Euler–Rayleigh sums for a finite-range well on the half-line

(a) A particle on the half-line x > 0, with ψ(0) = 0, has H = p² − λv, with ħ = 1, v = 1 + x⁴ for 0 < x < 1 and v = 0 beyond. Enclose the coupling λ₁ above which it has a negative level. Also bound the next such coupling λ₂ with the same symmetry.
(b) As in (a), with v = 1 + 2x⁴ in place of 1 + x⁴.
(c) As in (a), with v = 1 + 3x⁴ in place of 1 + x⁴.

Bounds are rounded outwards (lower ones down, upper ones up). Gaps and percentages come from the rounded numbers as printed.

(a) Writing ψ = xf(x) makes f a radial function in 3 dimensions, with ∇²f = f″ + 2f′/x and weight x². At zero energy f ∝ 1/x outside, so f′(1) = −f(1). The regular solution of −∇²f = λvf is Σ(−λ)ᵏfₖ, with f₀ = 1, and each xⁿ in vfₖ puts xⁿ⁺²/((n + 2)(n + 3)) into fₖ₊₁. With cₖ = fₖ(1) + fₖ′(1), Σ(−λ)ᵏcₖ is entire of order ½ and equals Π(1 − λ/λⱼ). Newton's identities give sₖ = Σλⱼ⁻ᵏ, and sₖ^(−1/k) < λ₁ < sₖ₋₁/sₖ.

Order 1:
  f₁ = x²/6 + x⁶/42
  c₁ = 1/2 + 1/6 = 2/3
  s₁ = c₁ = 2/3
so λ₁ ≥ 1.5.

Order 2:
  f₂ = x⁴/120 + x⁸/378 + x¹²/6552
  c₂ = 1/24 + 1/42 + 1/504 = 17/252
  s₂ = c₁s₁ − 2c₂ = 4/9 − 17/126 = 13/42
so λ₁ ≥ 1.797 and λ₁ ≤ 2.154.

Order 3:
  f₃ = x⁶/5040 + 83x¹⁰/831600 + 11x¹⁴/825552 + x¹⁸/2240784
  c₃ = 1/720 + 83/75600 + 55/275184 + 1/117936 = 6953/2579850
  s₃ = c₁s₂ − c₂s₁ + 3c₃ = 13/63 − 17/378 + 6953/859950 = 8096/47775
so λ₁ ≥ 1.80707 and λ₁ ≤ 1.82652.

So 1.80707 ≤ λ₁ ≤ 1.82652, a gap of 1.1% of λ₁ itself. Numerically (uncertified) λ₁ ≈ 1.807679. On the same scale the lower bounds 1.50000, 1.79700 and 1.80707 miss it by 17%, 0.59% and 0.034%, and the upper bounds 2.15400 and 1.82652 by 19% and 1.0%.

Removing the first term from s₂, which works best, gives λ₂ ≥ (13/42 − 1/1.82652²)^(−1/2) ≥ 10.1, against about 18.4 (uncertified).

(b) Order 1:
  f₁ = x²/6 + x⁶/21
  c₁ = 1/2 + 1/3 = 5/6
  s₁ = c₁ = 5/6
so λ₁ ≥ 1.2.

Order 2:
  f₂ = x⁴/120 + x⁸/189 + x¹²/1638
  c₂ = 1/24 + 1/21 + 1/126 = 7/72
  s₂ = c₁s₁ − 2c₂ = 25/36 − 7/36 = 1/2
so λ₁ ≥ 1.4142 and λ₁ ≤ 1.6667.

Order 3:
  f₃ = x⁶/5040 + 83x¹⁰/415800 + 11x¹⁴/206388 + x¹⁸/280098
  c₃ = 1/720 + 83/37800 + 55/68796 + 1/14742 = 91883/20638800
  s₃ = c₁s₂ − c₂s₁ + 3c₃ = 5/12 − 35/432 + 91883/6879600 = 50021/143325
so λ₁ ≥ 1.42033 and λ₁ ≤ 1.43265.

So 1.42033 ≤ λ₁ ≤ 1.43265, a gap of 0.87% of λ₁ itself. Numerically (uncertified) λ₁ ≈ 1.420670. On the same scale the lower bounds 1.20000, 1.41420 and 1.42033 miss it by 16%, 0.46% and 0.024%, and the upper bounds 1.66670 and 1.43265 by 17% and 0.84%.

Removing the first term from s₂, which works best, gives λ₂ ≥ (1/2 − 1/1.43265²)^(−1/2) ≥ 8.8, against about 16.2 (uncertified).

(c) Order 1:
  f₁ = x²/6 + x⁶/14
  c₁ = 1/2 + 1/2 = 1
  s₁ = c₁ = 1
so λ₁ ≥ 1.

Order 2:
  f₂ = x⁴/120 + x⁸/126 + x¹²/728
  c₂ = 1/24 + 1/14 + 1/56 = 11/84
  s₂ = c₁s₁ − 2c₂ = 1 − 11/42 = 31/42
so λ₁ ≥ 1.1639 and λ₁ ≤ 1.3549.

Order 3:
  f₃ = x⁶/5040 + 83x¹⁰/277200 + 11x¹⁴/91728 + x¹⁸/82992
  c₃ = 1/720 + 83/25200 + 55/30576 + 1/4368 = 3847/573300
  s₃ = c₁s₂ − c₂s₁ + 3c₃ = 31/42 − 11/84 + 3847/191100 = 29968/47775
so λ₁ ≥ 1.16819 and λ₁ ≤ 1.17668.

So 1.16819 ≤ λ₁ ≤ 1.17668, a gap of 0.73% of λ₁ itself. Numerically (uncertified) λ₁ ≈ 1.168403. On the same scale the lower bounds 1.00000, 1.16390 and 1.16819 miss it by 14%, 0.39% and 0.018%, and the upper bounds 1.35490 and 1.17668 by 16% and 0.71%.

Removing the first term from s₂, which works best, gives λ₂ ≥ (31/42 − 1/1.17668²)^(−1/2) ≥ 7.9, against about 14.6 (uncertified).